Mean-field theory and entanglement in the transverse-field Ising model on a graph of six sites and eight bonds

Each site has a spin ½ with Pauli matrices X, Y, Z, and a string is a product of these. Is the lowest energy of a product of single-site states also a lower bound on the lowest eigenvalue E₀?
  (a) H = Z₁Z₂ + Z₂Z₃ + Z₂Z₄ + Z₃Z₄ + Z₃Z₅ + Z₄Z₅ + Z₄Z₆ + Z₅Z₆ − 4X₁ − 4X₂ − 4X₃ − 4X₄ − 4X₅ − 4X₆
  (b) H = Z₁Z₂ + Z₂Z₃ + Z₂Z₄ + Z₃Z₄ + Z₃Z₅ + Z₄Z₅ + Z₄Z₆ + Z₅Z₆ − 2X₁ − 2X₂ − 2X₃ − 2X₄ − 2X₅ − 2X₆

Bounds are rounded outwards (lower ones down, upper ones up). Percentages come from the rounded numbers as printed.

(a) Such a product, with Bloch vectors (xᵢ, yᵢ, zᵢ), has the energy E = z₁z₂ + z₂z₃ + z₂z₄ + z₃z₄ + z₃z₅ + z₄z₅ + z₄z₆ + z₅z₆ − 4x₁ − 4x₂ − 4x₃ − 4x₄ − 4x₅ − 4x₆. Each vector has length at most 1, so with one Lagrange multiplier for each site,
  L = 4(x₁² + z₁²) + 4(x₂² + z₂²) + 4(x₃² + z₃²) + 4(x₄² + z₄²) + 4(x₅² + z₅²) + 4(x₆² + z₆²) ≤ 24,
and completing the squares gives
  2E + L + 24 = 4(x₁ − 1)² + 4(x₂ − 1)² + 4(x₃ − 1)² + 4(x₄ − 1)² + 4(x₅ − 1)² + 4(x₆ − 1)² + (1/4)(4z₁ + z₂)² + (1/4)(z₄ + z₅ + 4z₆)² + (1/60)(15z₂ + 4z₃ + 4z₄)² + (1/60)(4z₃ + 3z₄ + 15z₅)² + (4/195)(13z₃ + 2z₄)² + (634/195)z₄².
So every product of single-site states, and every mixture of them, has E ≥ −(24 + 24)/2 = −24.

Now allow entanglement, and take these blocks side by side (unnormalized, with Z = 1 on ↑):
  5|↑↑↑⟩ + 6|↑↑↓⟩ + 7|↑↓↑⟩ + 6|↑↓↓⟩ + 6|↓↑↑⟩ + 7|↓↑↓⟩ + 6|↓↓↑⟩ + 5|↓↓↓⟩ on sites 1, 2 and 3, with ⟨X₁⟩ = ⟨X₃⟩ = 72/73, ⟨X₂⟩ = 71/73, ⟨Z₂⟩ = ⟨Z₃⟩ = 0, ⟨Z₁Z₂⟩ = ⟨Z₂Z₃⟩ = −12/73
  3|↑↑↑⟩ + 4|↑↑↓⟩ + 4|↑↓↑⟩ + 4|↑↓↓⟩ + 4|↓↑↑⟩ + 4|↓↑↓⟩ + 4|↓↓↑⟩ + 3|↓↓↓⟩ on sites 4, 5 and 6, with ⟨X₄⟩ = ⟨X₅⟩ = ⟨X₆⟩ = 56/57, ⟨Z₄⟩ = ⟨Z₅⟩ = 0, ⟨Z₄Z₅⟩ = ⟨Z₄Z₆⟩ = ⟨Z₅Z₆⟩ = −7/57
A term's mean is the product of its parts' means in the blocks. This gives ⟨H⟩ = −12/73 − 12/73 − 7/57 − 7/57 − 7/57 − 4·(72/73) − 4·(71/73) − 4·(72/73) − 4·(56/57) − 4·(56/57) − 4·(56/57) ≤ −24.2674. That is 1.1% deeper than the bound on products. So mean-field theory gives no lower bound, and every ground state is entangled.

On any set of mutually anticommuting strings P, Σ⟨P⟩² ≤ 1, because the operator Σ⟨P⟩P has the mean Σ⟨P⟩² and squares to that same number. These inequalities can be added with weights. The weighted sets
  5 × {Z₁Z₂, X₁}
  4 × {Z₂Z₃, X₂}
  1 × {Z₂Z₄, X₂}
  2 × {Z₂Z₄, X₄}
  4 × {Z₃Z₄, X₃}
  1 × {Z₃Z₅, X₃}
  2 × {Z₃Z₅, X₅}
  3 × {Z₄Z₅, X₄}
  1 × {Z₄Z₅, X₅}
  4 × {Z₄Z₆, X₆}
  2 × {Z₅Z₆, X₅}
  1 × {Z₅Z₆, X₆}
add up to 5⟨Z₁Z₂⟩² + 4⟨Z₂Z₃⟩² + 3⟨Z₂Z₄⟩² + 4⟨Z₃Z₄⟩² + 3⟨Z₃Z₅⟩² + 4⟨Z₄Z₅⟩² + 4⟨Z₄Z₆⟩² + 3⟨Z₅Z₆⟩² + 5⟨X₁⟩² + 5⟨X₂⟩² + 5⟨X₃⟩² + 5⟨X₄⟩² + 5⟨X₅⟩² + 5⟨X₆⟩² ≤ 30. By Cauchy–Schwarz, with each squared coupling divided by its coefficient in that sum,
  ⟨H⟩² ≤ 30·(1/5 + 1/4 + 1/3 + 1/4 + 1/3 + 1/4 + 1/4 + 1/3 + 16/5 + 16/5 + 16/5 + 16/5 + 16/5 + 16/5) = 642,
so all states have ⟨H⟩ ≥ −√642 ≥ −25.3378.

Hence −25.3378 ≤ E₀ ≤ −24.2674, a gap of 4.4% of the trial energy's depth below the spectrum's mean (at 0). Numerically (uncertified) E₀ ≈ −24.4428, so the lower bound has 84% of the slack.

(b) Here E = z₁z₂ + z₂z₃ + z₂z₄ + z₃z₄ + z₃z₅ + z₄z₅ + z₄z₆ + z₅z₆ − 2x₁ − 2x₂ − 2x₃ − 2x₄ − 2x₅ − 2x₆. With
  L = 2(x₁² + z₁²) + 2(x₂² + z₂²) + 2(x₃² + z₃²) + 2(x₄² + z₄²) + 2(x₅² + z₅²) + 2(x₆² + z₆²) ≤ 12,
we have
  2E + L + 12 = 2(x₁ − 1)² + 2(x₂ − 1)² + 2(x₃ − 1)² + 2(x₄ − 1)² + 2(x₅ − 1)² + 2(x₆ − 1)² + (1/2)(2z₁ + z₂)² + (1/2)(z₄ + z₅ + 2z₆)² + (1/6)(3z₂ + 2z₃ + 2z₄)² + (1/6)(2z₃ + z₄ + 3z₅)² + (2/3)z₃² + (2/3)z₄².
So every product of single-site states has E ≥ −(12 + 12)/2 = −12.

Now allow entanglement, and take these blocks side by side:
  3|↑↑↑⟩ + 4|↑↑↓⟩ + 5|↑↓↑⟩ + 4|↑↓↓⟩ + 4|↓↑↑⟩ + 5|↓↑↓⟩ + 4|↓↓↑⟩ + 3|↓↓↓⟩ on sites 1, 2 and 3, with ⟨X₁⟩ = ⟨X₃⟩ = 32/33, ⟨X₂⟩ = 31/33, ⟨Z₂⟩ = ⟨Z₃⟩ = 0, ⟨Z₁Z₂⟩ = ⟨Z₂Z₃⟩ = −8/33
  2|↑↑↑⟩ + 3|↑↑↓⟩ + 3|↑↓↑⟩ + 3|↑↓↓⟩ + 3|↓↑↑⟩ + 3|↓↑↓⟩ + 3|↓↓↑⟩ + 2|↓↓↓⟩ on sites 4, 5 and 6, with ⟨X₄⟩ = ⟨X₅⟩ = ⟨X₆⟩ = 30/31, ⟨Z₄⟩ = ⟨Z₅⟩ = 0, ⟨Z₄Z₅⟩ = ⟨Z₄Z₆⟩ = ⟨Z₅Z₆⟩ = −5/31
This gives ⟨H⟩ = −8/33 − 8/33 − 5/31 − 5/31 − 5/31 − 2·(32/33) − 2·(31/33) − 2·(32/33) − 2·(30/31) − 2·(30/31) − 2·(30/31) ≤ −12.5327. That is 4.4% deeper than the bound on products, so the ground state is entangled.

The weighted sets
  6 × {Z₁Z₂, X₁}
  5 × {Z₂Z₃, X₂}
  2 × {Z₂Z₄, X₂}
  3 × {Z₂Z₄, X₄}
  5 × {Z₃Z₄, X₃}
  2 × {Z₃Z₅, X₃}
  3 × {Z₃Z₅, X₅}
  4 × {Z₄Z₅, X₄}
  1 × {Z₄Z₅, X₅}
  5 × {Z₄Z₆, X₆}
  3 × {Z₅Z₆, X₅}
  2 × {Z₅Z₆, X₆}
add up to 6⟨Z₁Z₂⟩² + 5⟨Z₂Z₃⟩² + 5⟨Z₂Z₄⟩² + 5⟨Z₃Z₄⟩² + 5⟨Z₃Z₅⟩² + 5⟨Z₄Z₅⟩² + 5⟨Z₄Z₆⟩² + 5⟨Z₅Z₆⟩² + 6⟨X₁⟩² + 7⟨X₂⟩² + 7⟨X₃⟩² + 7⟨X₄⟩² + 7⟨X₅⟩² + 7⟨X₆⟩² ≤ 41. By Cauchy–Schwarz,
  ⟨H⟩² ≤ 41·(1/6 + 1/5 + 1/5 + 1/5 + 1/5 + 1/5 + 1/5 + 1/5 + 4/6 + 4/7 + 4/7 + 4/7 + 4/7 + 4/7) = 43829/210,
so all states have ⟨H⟩ ≥ −14.4468.

Hence −14.4468 ≤ E₀ ≤ −12.5327, a gap of 15% of the trial energy's depth below the spectrum's mean (at 0). Numerically E₀ ≈ −12.8075, so the lower bound has 86% of the slack.